Three-index conditions on a few orbitals: triplet ScB, (6e, 10o)

The bond length is set to 2.14 Å. H is the Coulomb Hamiltonian of 6 electrons in the 10 natural orbitals of a ³A₂ CASSCF/def2-SVP solution, with 10 inner orbitals (6 a₁, 2 b₁, 2 b₂) kept full. This finite model is defined by its integrals in double precision, and its lower bounds say nothing about the continuum.

Orbitals (C2v labels; main atomic weights; outer means beyond the valence shells):
1 (a₁): σ; B 2s 78%, Sc 3d 9%
2 (a₁): σ; Sc 4s 46%, B 2p 36%
3 (b₁), 4 (b₂): π; B 2p 53%, Sc 3d 44%
5 (a₁): σ*; B 2p 40%, Sc 4s 38%
6 (b₁), 7 (b₂): π*; Sc 3d 52%, B 2p 46%
8 (a₁): σ*; Sc 3d 63%, B 2p 19%, non-valence 10%
9 (a₁): outer B sσ
10 (a₂): outer B dδ

The determinant Φ with occupations |2211000000⟩ and unpaired spins up lies at −784.0753 hartree. E is H's lowest triplet eigenvalue, in millihartree (mEh) from there, and −E will be called the correlation energy. On which orbitals must T1 and T2′ be imposed to mend the DQG lower bound?

Energy bounds are rounded outwards (lower ones down, upper ones up). The gaps and percentages that follow come from the printed numbers.

⟨H⟩ is linear in the one- and two-electron density matrices (the moments), so its minimum under conditions that every state obeys is a lower bound, here certified in interval arithmetic. The minimizing moments are called the optimum. With annihilators a, occupations n = a†a and their total N, ⟨B†B⟩ ≥ 0 for any linear combination B of monomials aa (D), a†a† (Q) or a†a (G). For aaa (T1) or a†aa (T2), the three-electron terms cancel in ⟨B†B + BB†⟩ ≥ 0. T2′ is ⟨B†B + CC†⟩ ≥ 0, where C is of type a†aa and B adds single annihilators to it. The moments are averaged over the triplet (Ψ's below, too), and obey the sum rules ⟨S²⟩ = 2 and ⟨X(N − 6)⟩ = 0 for X = 1 or a†a.

Full CI (1,746 ³A₂ functions) gives a state Ψ with the leading weights |2211000000⟩ 0.551, |2011200000⟩ 0.174, |2111100000⟩ 0.161, |2200011000⟩ 0.019, |2000211000⟩ 0.0059, |2101010100⟩ 0.0048 and occupations 1.928, 1.400, 0.949, 0.949, 0.581, 0.068, 0.068, 0.043, 0.010, 0.004. With such a weight, Φ may lie well above the Hartree–Fock determinant, which would make relative gaps look smaller. Another triplet lies only about 22 mEh higher, so an optimum may resemble a mixture of states more than Ψ. Ψ proves E ≤ −140.03 and is numerically exact, so a lower bound's gap to that is its own slack. DQG gives E ≥ −180.4 in 0.5 s, a gap of 40.37 mEh, or 29% of the correlation energy.

Restricted to k orbitals, T1 and T2′ are matrices with one row for each operator, or k(2k² − k + 1) spin-adapted rows. The DQG optimum, with (uncertified) occupations 1.854, 1.315, 1.040, 1.040, 0.483, 0.098, 0.098, 0.050, 0.015, 0.006, violates them by over 10⁻⁵ on 13 of the 45 pairs, 78 of the 120 triples and 189 of the 210 quadruples of orbitals. An eigenvalue is the least value of a condition's mean square over B with coefficients of norm 1. Each line below adds the conditions on one of the most violated sets to DQG, or on all sets of a size at once, as separate matrices.
orbitals | rows | lowest eigenvalue | E ≥ | DQG gap closed
{2,5} | 14 | −0.023 | −180.3 | 0.2%
{4,7} | 14 | −0.017 | −180.4 | 0%
{1,2,5} | 48 | −0.030 | −178.8 | 4.0%
{2,5,8} | 48 | −0.026 | −180.2 | 0.5%
{2,3,5} | 48 | −0.025 | −180.2 | 0.5%
{1,2,5,8} | 116 | −0.035 | −177.5 | 7.2%
{1,2,5,9} | 116 | −0.033 | −178.1 | 5.7%
{1,2,4,5} | 116 | −0.032 | −178.6 | 4.5%
{1,2,3,5} | 116 | −0.032 | −178.6 | 4.5%
all pairs | 630 | – | −179.8 | 1.5%
all triples | 5760 | – | −178.3 | 5.2%

Now grow the best of those quadruples, 1, 2 [σ] and 5, 8 [σ*], by adding each time the orbital that exposes the lowest eigenvalue. The DQG optimum violates T1 on the set. For B = a₅↑a₂↓a₂↑ (braces are anticommutators), {B†, B} = n₂↑n₂↓n₅↑ + (1−n₂↑)(1−n₂↓)(1−n₅↑) = 1 − n₂↑ − n₂↓ − n₅↑ + n₂↑n₂↓ + n₂↑n₅↑ + n₂↓n₅↑ has the mean 0.010 in Ψ, but −0.021 in that optimum.
The DQG optimum violates T2′ on the set. For B = a†₁↓a₂↑a₁↑, {B†, B} = n₁↑(1−n₁↓)n₂↑ + (1−n₁↑)n₁↓(1−n₂↑) = n₁↓ − n₁↑n₁↓ + n₁↑n₂↑ − n₁↓n₂↑ has the mean 0.015 in Ψ, but −0.014 in that optimum. With 116 rows on {1,2,5,8} (0.4 s), E ≥ −177.5: 7.2% of the DQG gap is closed.

Adding orbital 3, 4, 6, 7, 9 or 10 would expose an eigenvalue of −0.024, −0.024, −0.0039, −0.0039, −0.013 or −0.00085, so 3 [π] is next. The previous optimum violates T1 on the enlarged set. Take B₁ = a₃↑a₂↓a₂↑, B₂ = a₅↑a₃↓a₂↑ and B₃ = a₅↑a₃↑a₂↓.
rounded mean of | Ψ | optimum
{B₁†, B₁} = n₂↑n₂↓n₃↑ + (1−n₂↑)(1−n₂↓)(1−n₃↑) = 1 − n₂↑ − n₂↓ − n₃↑ + n₂↑n₂↓ + n₂↑n₃↑ + n₂↓n₃↑ | 0.390 | 0.341
{B₂†, B₂} = n₂↑n₃↓n₅↑ + (1−n₂↑)(1−n₃↓)(1−n₅↑) | 0.102 | 0.091
{B₃†, B₃} = n₂↓n₃↑n₅↑ + (1−n₂↓)(1−n₃↑)(1−n₅↑) | 0.046 | 0.036
{B₁†, B₂} = [n₂↑ + (1−n₂↑)]a†₂↓a†₃↑a₅↑a₃↓ = a†₂↓a†₃↑a₅↑a₃↓ | −0.159 | −0.116
{B₁†, B₃} = [n₂↓n₃↑ − (1−n₂↓)(1−n₃↑)]a†₂↑a₅↑ = −(1 − n₂↓ − n₃↑)a†₂↑a₅↑ | 0.087 | 0.082
{B₂†, B₃} = [n₅↑ + (1−n₅↑)]a†₂↑a†₃↓a₃↑a₂↓ = a†₂↑a†₃↓a₃↑a₂↓ | −0.034 | 0.019
For B = B₁ + B₂ − 2B₃, the last column gives ⟨B†B + BB†⟩ = 0.341 + 0.091 + 4×0.036 − 2×0.116 − 4×0.082 − 4×0.019 = −0.060, against 0.146 in Ψ. With 230 rows on {1,2,3,5,8} (0.5 s), E ≥ −176.8: 8.9% of the DQG gap is closed.

Adding orbital 4, 6, 7, 9 or 10 would expose an eigenvalue of −0.056, −0.031, −0.0071, −0.013 or −0.00083, so 4 [π] is next. The previous optimum violates T1 on the enlarged set. Take B₁ = a₄↑a₂↓a₂↑, B₂ = a₅↑a₄↓a₂↑ and B₃ = a₅↑a₄↑a₂↓.
rounded mean of | Ψ | optimum
{B₁†, B₁} = n₂↑n₂↓n₄↑ + (1−n₂↑)(1−n₂↓)(1−n₄↑) = 1 − n₂↑ − n₂↓ − n₄↑ + n₂↑n₂↓ + n₂↑n₄↑ + n₂↓n₄↑ | 0.390 | 0.342
{B₂†, B₂} = n₂↑n₄↓n₅↑ + (1−n₂↑)(1−n₄↓)(1−n₅↑) | 0.102 | 0.072
{B₃†, B₃} = n₂↓n₄↑n₅↑ + (1−n₂↓)(1−n₄↑)(1−n₅↑) | 0.046 | 0.029
{B₁†, B₂} = [n₂↑ + (1−n₂↑)]a†₂↓a†₄↑a₅↑a₄↓ = a†₂↓a†₄↑a₅↑a₄↓ | −0.159 | −0.099
{B₁†, B₃} = [n₂↓n₄↑ − (1−n₂↓)(1−n₄↑)]a†₂↑a₅↑ = −(1 − n₂↓ − n₄↑)a†₂↑a₅↑ | 0.087 | 0.073
{B₂†, B₃} = [n₅↑ + (1−n₅↑)]a†₂↑a†₄↓a₄↑a₂↓ = a†₂↑a†₄↓a₄↑a₂↓ | −0.034 | 0.046
For B = B₁ + 2B₂ − 2B₃, the last column gives ⟨B†B + BB†⟩ = 0.342 + 4×0.072 + 4×0.029 − 4×0.099 − 4×0.073 − 8×0.046 = −0.310, against 0.270 in Ψ.
The previous optimum violates T2′ on the enlarged set. Take B₁ = a†₁↓a₄↓a₄↑ and B₂ = a†₁↓a₃↓a₃↑.
rounded mean of | Ψ | optimum
{B₁†, B₁} = (1−n₁↓)n₄↑n₄↓ + n₁↓(1−n₄↑)(1−n₄↓) = n₁↓ − n₁↓n₄↑ − n₁↓n₄↓ + n₄↑n₄↓ | 0.054 | 0.026
{B₂†, B₂} = (1−n₁↓)n₃↑n₃↓ + n₁↓(1−n₃↑)(1−n₃↓) | 0.054 | 0.013
{B₁†, B₂} = [(1−n₁↓) + n₁↓]a†₄↑a†₄↓a₃↓a₃↑ = a†₄↑a†₄↓a₃↓a₃↑ | −0.001 | −0.025
In the last column the cross term's size exceeds the Cauchy–Schwarz limit √(0.026×0.013) = 0.018. For B = B₁ + B₂, ⟨B†B + BB†⟩ = 0.026 + 0.013 − 2×0.025 = −0.011, against 0.106 in Ψ. With 402 rows on {1,2,3,4,5,8} (0.7 s), E ≥ −175.1: 13% of the DQG gap is closed.

Adding orbital 6, 7, 9 or 10 would expose an eigenvalue of −0.027, −0.027, −0.014 or −0.0037, so 6 [π*] is next. The previous optimum violates T1 on the enlarged set. For B = a₆↑a₃↓a₃↑, {B†, B} = n₃↑n₃↓n₆↑ + (1−n₃↑)(1−n₃↓)(1−n₆↑) = 1 − n₃↑ − n₃↓ − n₆↑ + n₃↑n₃↓ + n₃↑n₆↑ + n₃↓n₆↑ has the mean 0.032 in Ψ, but −0.005 in that optimum. With 644 rows on {1,2,3,4,5,6,8} (1.1 s), E ≥ −170.9: 24% of the DQG gap is closed.

Adding orbital 7, 9 or 10 would expose an eigenvalue of −0.042, −0.014 or −0.0055, so 7 [π*] is next. With 968 rows on {1,2,3,4,5,6,7,8} (1.9 s), E ≥ −158.04: 55% of the DQG gap is closed.

Adding orbital 9 or 10 would expose an eigenvalue of −0.018 or −0.010, so 9 [outer B sσ] is next. With 1,386 rows on {1,2,3,4,5,6,7,8,9} (4.5 s), E ≥ −151.19: 72% of the DQG gap is closed.

Orbital 10 [outer B dδ] comes last. With 1,910 rows on {1,2,3,4,5,6,7,8,9,10} (9.5 s), E ≥ −145.81: 86% of the DQG gap is closed, and 5.78 mEh (4.1% of the correlation energy) is left.

So 8 of the 10 orbitals, with 51% of the rows, bring 65% of what all 10 gain.